He⁺ in a hard sphere with a magnetic field

In atomic units and without spin, H = ½(p + A)² − 2/r, with A = 2(−y, x, 0), in the continuum ball r < 1, with ψ = 0 at its wall. Enclose E, the lowest level with L_z = −1 and odd parity in z. Levels are counted within that sector.

Bounds are rounded outwards (lower ones and floors down, upper ones up). Gaps come from the printed numbers.

Split off U = 2(x² + y²), which is at least 0 in the ball. The rest, including 2L_z, separates, and local energies bound its first levels:
level | orbital | at least
1 | 3d | 11.31
2 | 5g | 28.58
3 | 4d | 35.25

Try f = r²(1 − r)Y(2, −1), where Y(ℓ, m) are normalized spherical harmonics with Condon–Shortley signs.
  (x² + y²)Y(2, −1) = r²[(4/7)Y(2, −1) − (2√6/21)Y(4, −1)], and ⟨r²⟩ = 28/55.
With ⟨½p²⟩ = 18 and ⟨1/r⟩ = 3/2, E ≤ 18 − 3 − 2 + 32/55 ≤ 13.59, and the variance is 140.8. Temple's bound E ≥ ⟨H⟩ − variance/(ρ − ⟨H⟩) needs a floor ρ under level 2 but above ⟨H⟩, and 28.58 is one.

With ρ = 28.58 as the floor for level 2, the single function f gives about 13.582 − 140.8/15.00, so E ≥ 4.1. Two orthogonal functions, each normalized, do better:
function | row of H | row of H² | coefficient
r²(1 − r)Y(2, −1) | 13.5818, 7.4480 | 325.3203, 797.2414 | 30
r²(1 − r)(r − 7/10)Y(2, −1) | 7.4480, 43.0396 | 797.2414, 3575.5533 | −7
That mixture has ⟨H⟩ ≈ 11204.4004/949 ≈ 11.8065, ⟨H²⟩ ≈ 133148.9937/949 ≈ 140.3045 and variance 0.911, so 11.752 ≤ E ≤ 11.807.

Lehmann's lower bound is Temple's for the best mixture. Here it and Ritz's upper bound use polynomials in r, x, y and z that vanish at the wall, and Δ ≈ 17.3 is the distance to level 2.
degree | functions | Lehmann from 28.58 | Ritz | gap/Δ | seconds, given the matrices
3 | 1 | 4.1 | 13.6 | 0.55 | 0.003
4 | 2 | 11.755 | 11.806 | 0.0029 | 0.003
5 | 4 | 11.755 | 11.802 | 0.0027 | 0.003
6 | 6 | 11.79313 | 11.79342 | 1.7e-5 | 0.003
7 | 9 | 11.79327 | 11.79341 | 8.1e-6 | 0.003
9 | 16 | 11.79339586 | 11.79339599 | 7.5e-9 | 0.004

The best function has ⟨x² + y²⟩ ≈ 0.240 (f has 0.291), and its largest weights are 0.99985 on Y(2, −1) and 1.5e-4 on Y(4, −1) (uncertified).

Scaling the applied field:
factor | steps in s | level 2's floor before | after | lower | upper
0.1 | 0 | 30.38 | 30.38 | 13.1149 | 13.1150
0.3 | 0 | 29.98 | 29.98 | 12.7538 | 12.7539
0.7 | 0 | 29.18 | 29.18 | 12.1479 | 12.1480
1 | 0 | 28.58 | 28.58 | 11.7933 | 11.7934
1.3 | 0 | 27.98 | 27.98 | 11.5219 | 11.5220